30 + 8 + 4 unequal charges on the sphere S³ with the inverse-cube repulsion 1/r³

42 classical particles lie on the unit sphere in ℝ⁴: 30 of kind A with charge q = 1, 8 of kind B with charge q = 3 and 4 of kind C with charge q = 6. A pair at chord distance r has the energy qq′ times 1/r³. Enclose the lowest total energy E₀.

Bounds are rounded outwards (lower ones down, upper ones up). Unless stated otherwise, gaps come from the printed bounds.

With t = x·y = 1 − r²/2, two unit charges have f(t) = 1/(2 − 2t)^(3/2). The zonal polynomials of S³ are P₁ = t, P₂ = (4t² − 1)/3, P₃ = 2t³ − t, P₄ = (16t⁴ − 12t² + 1)/5, … By the addition theorem, Σ_ij z_i z_j P_k(t_ij) ≥ 0 for any weights z.

First take z = q. Then any h = Σ c_k P_k ≤ f with c₁, c₂, … ≥ 0 gives E₀ ≥ [6084c₀ − 246h(1)]/2, as Σq = 78 and Σq² = 246. That is the Delsarte–Yudin problem for M = 1014/41 ≈ 24.732 equal particles. If their low multipoles vanished, a particle's partners would have Σ t^j = M⟨t^j⟩ − 1, with the uniform average ⟨t^j⟩, that is −1, 5.1829, −1, 2.0915, −1, 0.9322, … The best h of degree m touches f at the nodes t of their Gauss or Radau rule, with weights w, and proves 123 Σ w f. The table uses the unrounded t and w.
m | t (w) | f(t) | lower bound
1 | −0.042 (23.73) | 0.3323 | 970
2 | −1 (4.53), 0.184 (19.2) | 0.1250, 0.4797 | 1202
3 | −0.543 (11), 0.391 (12.73) | 0.1845, 0.7433 | 1413
4 | −1 (1.43), −0.364 (11.92), 0.458 (10.39) | 0.1250, 0.2220, 0.8863 | 1480
5 | −0.805 (3.67), −0.239 (10.73), 0.485 (9.33) | 0.1458, 0.2564, 0.9557 | 1500

A single h touches f at the same t for all pairs, whatever their charges. Instead give pairs of the kinds a and b their own h_ab = c_ab + Σ G_k[a, b] P_k ≤ f. If the matrices G_k are positive semidefinite, each multipole term T_k = ½ Σ_ij q_i q_j G_k[a_i, a_j] P_k(t_ij) is nonnegative, and E is a constant plus Σ_pairs qq′(f − h_ab) + Σ T_k. A certificate of degree 3, checked in interval arithmetic, is
h_AA = 0.5958 + 1.22 P₁ + 1.1 P₂ + 0.826 P₃
h_AB = 0.5922 + 1.106 P₁ + 0.948 P₂ + 0.61 P₃
h_AC = 0.5765 + 0.986 P₁ + 0.784 P₂ + 0.432 P₃
h_BB = 0.5797 + 1.004 P₁ + 0.818 P₂ + 0.453 P₃
h_BC = 0.5579 + 0.894 P₁ + 0.676 P₂ + 0.32 P₃
h_CC = 0.5327 + 0.797 P₁ + 0.559 P₂ + 0.227 P₃
The G_k pass an exact positivity test, with determinants 1.7×10⁻⁷, 1.2×10⁻⁷, 1.4×10⁻⁶. The constant is qq′c_ab for each pair, less ½q² Σ_k G_k[a, a] for each particle:
E₀ ≥ 435 × 0.5958 + 720 × 0.5922 + 720 × 0.5765 + 252 × 0.5797 + 576 × 0.5579 + 216 × 0.5327 − 15 × 3.146 − 36 × 2.275 − 72 × 1.583 = 1440.069.

Semidefinite programs give the best certificates. The middle columns are the dual optimum's nearest shell with at least 0.05 partners, as t (partners), and are uncertified.
degree | A around A | A around B | A around C | B around B | B around C | C around C | lower bound | seconds
1 | 0.012 (29) | −0.014 (30) | −0.051 (30) | −0.04 (7) | −0.079 (8) | −0.119 (3) | 972 | 0.1
2 | 0.265 (22.79) | 0.226 (22.88) | 0.17 (26.41) | 0.185 (6.08) | 0.126 (6.61) | 0.062 (2) | 1210 | 0.2
3 | 0.513 (14.51) | 0.452 (13.43) | 0.369 (19.36) | 0.386 (5.11) | 0.296 (4.04) | 0.196 (1.38) | 1440.7 | 0.2
5 | 0.687 (8.91) | 0.592 (6.73) | 0.467 (13.97) | 0.486 (4.99) | 0.348 (2.74) | 0.195 (2.24) | 1590.4 | 0.4
8 | 0.715 (4.99) | 0.621 (9) | 0.531 (13.02) | 0.489 (2.31) | 0.38 (3.11) | −0.26 (2.85) | 1621.22 | 0.6
13 | 0.717 (4.85) | 0.621 (9.06) | 0.531 (13.17) | 0.499 (2.19) | 0.383 (2.95) | −0.261 (2.89) | 1621.86 | 0.9
22 | 0.717 (4.85) | 0.621 (9.06) | 0.531 (13.17) | 0.499 (2.2) | 0.383 (2.94) | −0.261 (2.9) | 1621.86 | 1.9

The best of 800 numerical descents has its nearest pairs in these ranges (up to four in a row).
pairs | t (partners) | energy of all such pairs
A around A | 0.77 to 0.49 (5.53), 0.43 to −0.96 (23.47) | 305.201
A around B | 0.68 to 0.48 (8.75), 0.32 to −0.97 (21.25) | 469.289
A around C | 0.59 to 0.47 (10.5), 0.4 (0.25), 0.28 (0.25), 0.22 to −0.27 (10) | 415.174
B around B | 0.55 to 0.44 (2.25), 0.01 to −0.19 (2.25), −0.26 (0.25), −0.36 to −0.42 (0.5) | 123.762
B around C | 0.44 to 0.28 (2.75), 0.21 (0.25), 0.09 (0.25), −0.1 to −0.31 (3.5) | 246.468
C around C | 0.31 (0.5), 0.25 (0.5), −0.15 (0.5), −0.3 (0.5) | 71.058
So 1621.86 ≤ E₀ ≤ 1630.96. Relative to the upper bound, the gap is 8.0% with a single h of degree 5, and with matrices 40% at degree 1, 26% at 2, 12% at 3, 2.5% at 5, 0.60% at 8, 0.56% at 13 and 0.56% at 22.

From unrounded values, the last gap comes from f − h on AB pairs (18%), f − h on AA pairs (16%), T₇ (11%), f − h on AC pairs (10%) and other terms, each no larger (45% in all). In the degree-22 certificate, the top eigenvectors of G₁, G₂, …, times the charges, weight a C 4.18, 3.35, 2.45, 1.5, 0.53, −0.46, −1.37, −2.34 times as much as an A, against the charge ratio 6.